22 + 2 unequal charges on the sphere S² with the Yukawa repulsion exp(−2r)/r

24 classical particles lie on the unit sphere in ℝ³: 22 of kind A with charge q = 1 and 2 of kind B with charge q = 6. A pair at chord distance r has the energy qq′ times exp(−2r)/r. Enclose the lowest total energy E₀.

Bounds are rounded outwards (lower ones down, upper ones up). Unless stated otherwise, gaps come from the printed bounds.

Write exp(−2r)/r as f(t), with t = x·y = 1 − r²/2. The zonal polynomials of S² are P₁ = t, P₂ = (3t² − 1)/2, P₃ = (5t³ − 3t)/2, P₄ = (35t⁴ − 30t² + 3)/8, … By the addition theorem, Σ_ij z_i z_j P_k(t_ij) ≥ 0 for any weights z.

First take z = q. Then any h = Σ c_k P_k ≤ f with c₁, c₂, … ≥ 0 gives E₀ ≥ [1156c₀ − 94h(1)]/2, as Σq = 34 and Σq² = 94. That is the Delsarte–Yudin problem for M = 578/47 ≈ 12.298 equal particles. If their low multipoles vanished, a particle's partners would have Σ t^j = M⟨t^j⟩ − 1, with the uniform average ⟨t^j⟩, that is −1, 3.0993, −1, 1.4596, −1, 0.7568, … The best h of degree m touches f at the nodes t of their Gauss or Radau rule, with weights w, and proves 47 Σ w f. The table uses the unrounded t and w.
m | t (w) | f(t) | lower bound
1 | −0.089 (11.3) | 0.03544 | 18.8
2 | −1 (2.74), 0.204 (8.55) | 0.009158, 0.06353 | 26.7
3 | −0.638 (5.3), 0.397 (6) | 0.01480, 0.1012 | 32.2
4 | −1 (1.05), −0.438 (5.18), 0.457 (5.07) | 0.009158, 0.01985, 0.1193 | 33.71
5 | −0.958 (1.29), −0.412 (5), 0.461 (5) | 0.009656, 0.02064, 0.1206 | 33.78

A single h touches f at the same t for all pairs, whatever their charges. Instead give pairs of the kinds a and b their own h_ab = c_ab + Σ G_k[a, b] P_k ≤ f. If the matrices G_k are positive semidefinite, each multipole term T_k = ½ Σ_ij q_i q_j G_k[a_i, a_j] P_k(t_ij) is nonnegative, and E is a constant plus Σ_pairs qq′(f − h_ab) + Σ T_k. A certificate of degree 4, checked in interval arithmetic, is
h_AA = 0.11212 + 0.2314 P₁ + 0.2098 P₂ + 0.1413 P₃ + 0.0599 P₄
h_AB = 0.09234 + 0.1582 P₁ + 0.114 P₂ + 0.0521 P₃ + 0.013 P₄
h_BB = 0.07169 + 0.1082 P₁ + 0.062 P₂ + 0.0193 P₃ + 0.0029 P₄
The G_k pass an exact positivity test, with determinants 1.0×10⁻⁵, 1.2×10⁻⁵, 1.3×10⁻⁵, 4.7×10⁻⁶. The constant is qq′c_ab for each pair, less ½q² Σ_k G_k[a, a] for each particle:
E₀ ≥ 231 × 0.11212 + 264 × 0.09234 + 36 × 0.07169 − 11 × 0.6424 − 36 × 0.1924 = 38.86552.

Semidefinite programs give the best certificates. The middle columns are the dual optimum's nearest shell with at least 0.05 partners, as t (partners), and are uncertified.
degree | A around A | A around B | B around B | lower bound | seconds
1 | 0.007 (21) | −0.136 (22) | −0.294 (1) | 19.2 | 0.05
2 | 0.333 (16.1) | 0.131 (16.1) | −0.114 (1) | 28.0 | 0.07
4 | 0.657 (8.28) | 0.332 (11.83) | −0.02 (0.31) | 38.88 | 0.2
6 | 0.743 (5.46) | 0.443 (9.29) | −0.581 (0.7) | 42.203 | 0.2
8 | 0.766 (4.6) | 0.486 (7.86) | −0.93 (0.69) | 42.929 | 0.2
13 | 0.767 (4.54) | 0.484 (7.89) | −0.922 (1) | 42.948 | 0.5
22 | 0.768 (4.53) | 0.485 (7.83) | −0.925 (1) | 42.953 | 1.1

The best of 800 numerical descents (point group C2) has its nearest pairs in these ranges (up to four in a row).
pairs | t (partners) | energy of all such pairs
A around A | 0.81 to 0.68 (4.55), 0.47 to 0.02 (6.09), −0.05 (0.18), −0.12 to −1 (10.18) | 26.0159
A around B | 0.53 to 0.45 (8), 0.03 (1), −0.04 to −0.12 (5), −0.2 (1) | 16.4562
B around B | −0.51 (1) | 0.6445
So 42.953 ≤ E₀ ≤ 43.117. Relative to the upper bound, the gap is 22% with a single h of degree 5, and with matrices 55% at degree 1, 35% at 2, 9.8% at 4, 2.1% at 6, 0.44% at 8, 0.39% at 13 and 0.38% at 22.

From unrounded values, the last gap comes from f − h on AA pairs (47%), T₁₁ (6%), T₄ (6%), T₆ (6%) and other terms, each no larger (35% in all). In the degree-22 certificate, the top eigenvectors of G₁, G₂, …, times the charges, weight a B 3.66, 2.8, 1.77, 0.7, −0.3, −1.12, −1.68, −1.8 times as much as an A, against the charge ratio 6.